An acceptor in a spherical valence band without spin–orbit coupling in an exchange field

The Luttinger parameters are γ₁ = 1 and γ₂ = γ₃ = 0.2. With spin-1 matrices J, in effective atomic units, H = 0.9p² − 0.6(p·J)² − 0.05J_z − 1/r. Enclose E, the lowest level with F_z = L_z + J_z = 1 and odd parity, in the 3D continuum.

Bounds are rounded outwards (lower ones down, upper ones up), and each ε up to which W ≥ 0 is proved is rounded down. Gaps and percentages come from the printed numbers.

The bands' inverse masses are 0.6 and 1.8. At p = 0 the states J_z = 1, 0, −1 have energies −0.05, 0 and 0.05, so the lowest edge is E₀ = −0.05. The kinetic energy is ½p·Gp for a 9×9 matrix G, whose symmetric choice has eigenvalues 0 (×3), 1.2 (×5) and 3. The momenta commute, so 0.6iε_abc J_c can be added to G_ab for free, which makes them 0.6 (×8) and 4.2.

The kinetic energy is at least 0.3p², and the sector's lowest Coulomb level has n = 2, so E ≥ −1/(2·0.6·2²) − 0.05 ≥ −0.2584. From above, the trial function r e^(−λr) with nℓ, m, spin = 2p, 0, 1 has ⟨H⟩ = 0.42λ² − 0.5λ − 0.05, and λ = 0.6 gives E ≤ −0.1988.

To prove E ≥ ε, show that H − ε has no negative eigenvalue. For a share t of the kinetic energy, write H − ε = [t(p² + λ²)/2 − 1/r] + W. The bracket is diagonal in the Sturmians, which are Coulomb functions with the common exponent λ and ⟨1/r⟩ = 1. Its entries are tλn − 1, with n = radial nodes + ℓ + 1, so only the first few are negative. W is a sum of squares ‖Xψ‖². Projecting each Xψ on a few Sturmians can only lower it, and leaves a finite matrix (Bazley–Fox).

Take t = 0.59, λ = 0.85 and ε = −0.2632, so that W = ½p·(G − 0.59)p + diag(0.0000625, 0.0500625, 0.1000625). Drop the last term, which is positive. Let c₁ to c₉ be ψ's coefficients on (nℓ, m, spin) = (2p, 1, 0), (2p, 0, 1), (3p, 1, 0), (3p, 0, 1), (4p, 1, 0), (4p, 0, 1), (4f, 2, −1), (4f, 1, 0), (4f, 0, 1). The bracket is nonnegative on all others, and on these it gives
  0.003c₁² + 0.003c₂² + 0.5045c₃² + 0.5045c₄² + 1.006c₅² + 1.006c₆² + 1.006c₇² + 1.006c₈² + 1.006c₉².
Projected on n ≤ 3, the term in p·(G − t)p adds
  0.1776(c₁ + (45/47)c₂ + 0.007979c₃ − 0.3112c₅ − (9√10/94)c₆ + (45√3/47)c₇ − (18√15/47)c₈ + (27√10/94)c₉)²
  + 0.01479(c₂ − 0.09171c₃ + 0.09579c₄ − 0.05800c₅ − 0.2556c₆ + (45√3/92)c₇ − (9√15/46)c₈ + 0.4640c₉)²
  + 0.004114(c₃ + (3/95)c₄ + (√10/5)c₅ + 0.01997c₆ − (16√3/95)c₇ + 0.2609c₈ − 0.1598c₉)²
  + 0.004110(c₄ + (√10/5)c₆ − (8√3/49)c₇ + 0.2529c₈ − 0.1549c₉)²
  + 0.002125(c₅)²
  + 0.002125(c₆)²
  + 0.01678(c₇ − (32√5/129)c₈ + (8√30/129)c₉)²
  + 0.009538(c₈ − 0.2031c₉)²
  + 0.007168(c₉)².
The sum has the diagonal 0.181, 0.181, 0.509, 0.509, 1.03, 1.03, 1.52, 1.42, 1.17. Eliminating c₉ down to c₁ gives the pivots 1.17, 1.37, 1.34, 1.02, 1.02, 0.509, 0.509, 0.092, 0.020. With no negative pivots, E ≥ −0.2632.

Now every square is projected on n ≤ N + 1 and ℓ ≤ max ℓ + 1. The upper bound is Rayleigh–Ritz's on n ≤ N, with its own λ, and both are checked in interval arithmetic.
N | max ℓ | functions | λ | t | lower | upper | gap/binding | seconds, given λ
2 | 1 | 2 | 0.8 | 0.598 | −0.2426 | −0.2369 | 0.030 | 0.1
3 | 2 | 4 | 0.8 | 0.598 | −0.24165 | −0.2384 | 0.017 | 0.1
4 | 3 | 9 | 0.8 | 0.598 | −0.241516 | −0.24134 | 9.2e-4 | 0.1
6 | 5 | 22 | 0.8 | 0.598 | −0.241479 | −0.2414603 | 9.8e-5 | 0.1
8 | 6 | 38 | 0.8 | 0.598 | −0.2414716 | −0.2414667 | 2.6e-5 | 0.1
11 | 7 | 74 | 0.8 | 0.598 | −0.24146907 | −0.24146796 | 5.8e-6 | 0.2
15 | 8 | 118 | 0.8 | 0.598 | −0.24146839 | −0.241468122 | 1.4e-6 | 0.2
21 | 9 | 220 | 0.8 | 0.598 | −0.241468196 | −0.241468140 | 2.9e-7 | 0.4
The binding energy obeys 0.191468140 ≤ E₀ − E ≤ 0.191468196, and relative gaps use its lower end. The earlier lower bounds fall short of the best upper one by 8.8% (heaviest mass) and 11% (the worked projection).

At N = 8 and λ = 0.8, a small t leaves more Sturmians with tλn < 1, and a large t makes W ≥ 0 fail sooner:
t | 1/(tλ) | W ≥ 0 is proved up to ε = | lower
0.06 | 20.8 | −0.0692 | none found
0.1 | 12.5 | −0.0820 | none found
0.3 | 4.17 | −0.1460 | −0.24165
0.59 | 2.12 | −0.2388 | −0.2414745
0.598 | 2.09 | −0.2414 | −0.2414716

The best Ritz function's moments (uncertified), with the first trial's in brackets, are ⟨1/r⟩ ≈ 0.404 (0.300), ⟨r⟩ ≈ 3.11 (4.17), ⟨p²⟩ ≈ 0.663 (0.360), ⟨J_z⟩ ≈ 0.784 (1.00) and ⟨J_z²⟩ ≈ 0.792 (1.00). The weights of ℓ = 1, 3 and 5 are 0.9895, 0.0104 and 3.4e-7.

Other levels, bounded the same way:
sector | level | lower | upper | level − E ≥ | ≤
F_z = 1, even | 1 | −0.67860 | −0.67855 | −0.43714 | −0.43708
F_z = 0, even | 1 | −0.63433 | −0.63429 | −0.39287 | −0.39282
F_z = 0, odd | 1 | −0.22487 | −0.22486 | 0.01659 | 0.01661

The sector's lowest level of H + gJ_z is concave in g, and its slope is the mean ⟨J_z⟩. So the chords between lower bounds at ±g and E ≤ −0.241468140 enclose that mean.
g | lower at g | lower at −g | mean ≥ | ≤
0.01 | −0.233803597 | −0.249467530 | 0.766 | 0.800
0.002 | −0.239906082 | −0.243043686 | 0.7810 | 0.7878
0.0002 | −0.241311375 | −0.241625192 | 0.7838 | 0.7853